Closed-walk bounds for the Γ-matrix Kitaev model on a four-coordinated cubic net, K = (3, 2)

Spins 3/2, each with five anticommuting Hermitian matrices Γ that square to 1, sit on an infinite four-coordinated cubic net. Its 3D cell has eight sites (A1 to A8), and A8(0,0,1) is A8 shifted by (0,0,1) cells. Each cell's 16 bonds form two symmetry classes:
class 1, K₁ = 3: A1–A2, A1–A3, A1–A4, A2–A5, A2–A6, A3–A5, A3–A7, A4–A6, A4–A7, A5–A8, A6–A8, A7–A8 (making 8-site groups)
class 2, K₂ = 2: A1–A8(0,0,1), A2–A7(0,−1,0), A3–A6(−1,0,0), A4–A5(1,1,1) (making dimers)
A site uses a different Γ for each of its bonds in H = Σ K ΓᵢΓⱼ. Bound the ground-state energy per site, e, without assuming a flux sector.

Bounds are rounded outwards (lower ones down, upper ones up), and any percentage after “over” down. Gaps come from the printed bounds.

Kitaev's mapping turns H into free Majorana fermions with conserved bond signs uᵢⱼ = −uⱼᵢ = ±1. For the best signs, e = −⟨|ε|⟩/2, averaged over the eigenvalues ε of Mᵢⱼ = iKuᵢⱼ. Row sums show |ε| ≤ 11. The moments μₙ = ⟨εⁿ⟩ count closed walks, and odd loops cancel against their reverses. Let w₁, w₂, w₃, w₄, w₅ be the mean product of iu around these loops, from −1 (π flux) to 1:
w₁: A1–A2–A5–A3, six squares a cell
w₂: A1–A3–A5–A2–A6–A4, twelve hexagons a cell
w₃: A1–A2–A5–A8–A7–A4, four hexagons a cell
w₄: A1–A3–A7–A8–A5–A2–A6–A4, six octagons a cell
w₅: A1–A2–A7(0,−1,0)–A3(0,−1,0)–A6(−1,−1,0)–A4(−1,−1,0)–A5(0,0,1)–A8(0,0,1), six octagons a cell
With ΣK² = 31 at A1,
  μ₂ = 31
  μ₄ = 1663 + 486w₁
  μ₆ = 105283 + 64152w₁ + 13122w₂ + 4374w₃
  μ₈ = 7284613 + 6664032w₁ + 2466936w₂ + 769824w₃ + 78732w₄ + 15552w₅

Cauchy–Schwarz gives e ≥ −√μ₂/2 ≥ −2.7839. An even polynomial that touches t = |ε| from above at 5 and 9 uses more:
  488025 + 35671t² − 257t⁴ + t⁶ − 246960t = (t − 5)²(t − 9)²(241 + 28t + t²) ≥ 0.
Averaging gives 246960⟨|ε|⟩ ≤ 1271718 − 60750w₁ + 13122w₂ + 4374w₃, which is at most 1349964, at w₁ = −1, w₂ = 1 and w₃ = 1. So e ≥ −5357/1960 > −2.7332.

For a trial sector, take u = 1 along each bond as listed, but −1 on A1–A2, A4–A7 and A5–A8, repeated in every cell. Then w₁ = −1, w₂ = 1, w₃ = −1, w₄ = −1 and w₅ = −1, and this sector has μ₄ = 1177 and μ₆ = 49879. Hölder's inequality gives e ≤ −√(μ₂³/μ₄)/2 ≤ −2.5154, and polynomials under |ε| of degree 8, 12 and 32 give −2.6891, −2.6966 and −2.6980. An uncertified band sum is −2.6980.

Any even polynomial above |ε| on [0, 11] bounds e from below once every loop is given its worst flux. A linear program picks one of each degree, and Sturm's theorem checks it. The last two columns describe the uncertified optimum, and like the gap they use the loop relations.
degree | loop types | e ≥ | with loop relations | relative gap to −2.6980 | touches at t | w₁, w₂, w₃, w₄
2 | 0 | −2.7839 | −2.7839 | 3.2% | 5.6 | –
4 | 1 | −2.7474 | −2.7474 | 1.8% | 5.3, 11.0 | −1
6 | 3 | −2.7329 | −2.6995 | 0.056% | 4.0, 6.8 | −1, 1, −1
8 | 5 | −2.7313 | −2.6991 | 0.041% | 4.0, 6.7, 11.0 | −1, 1, −1, −1
10 | 12 | −2.7313 | −2.6983 | 0.011% | 3.9, 6.0, 6.9 | −1.00, 1, −1.00, −1.00
12 | 40 | −2.7313 | −2.6982 | 0.0074% | 3.9, 5.4, 6.8, 11.0 | −1, 1, −1, −1
14 | 175 | −2.7313 | −2.6981 | 0.0037% | 3.8, 4.9, 6.8, 7.9 | −1, 1, −1, −1
Loops of types 1 and 2 merge into one of type 3, whose sign is their product. That relation requires −w₁ + w₂ + w₃ ≤ 1. Without the relations, the optimum at degree 6 has w₁ = −1, w₂ = 1 and w₃ = 1, which makes the left side 3.

The best lower bound is the table's entry for degree 14 with loop relations, from a separate polynomial that isn't printed. So −2.6981 ≤ e ≤ −2.6980. At degree 14 with the loop relations, w₁ ≥ −0.99 would force e ≥ −2.6967, so over 99% of those squares have π flux; and w₂ ≤ 0.99 would force e ≥ −2.6971, so over 99% of those hexagons have zero flux; and w₃ ≥ −0.99 would force e ≥ −2.6975, so over 99% of those hexagons have π flux. Only w₁, w₂ and w₃ were tested in this way.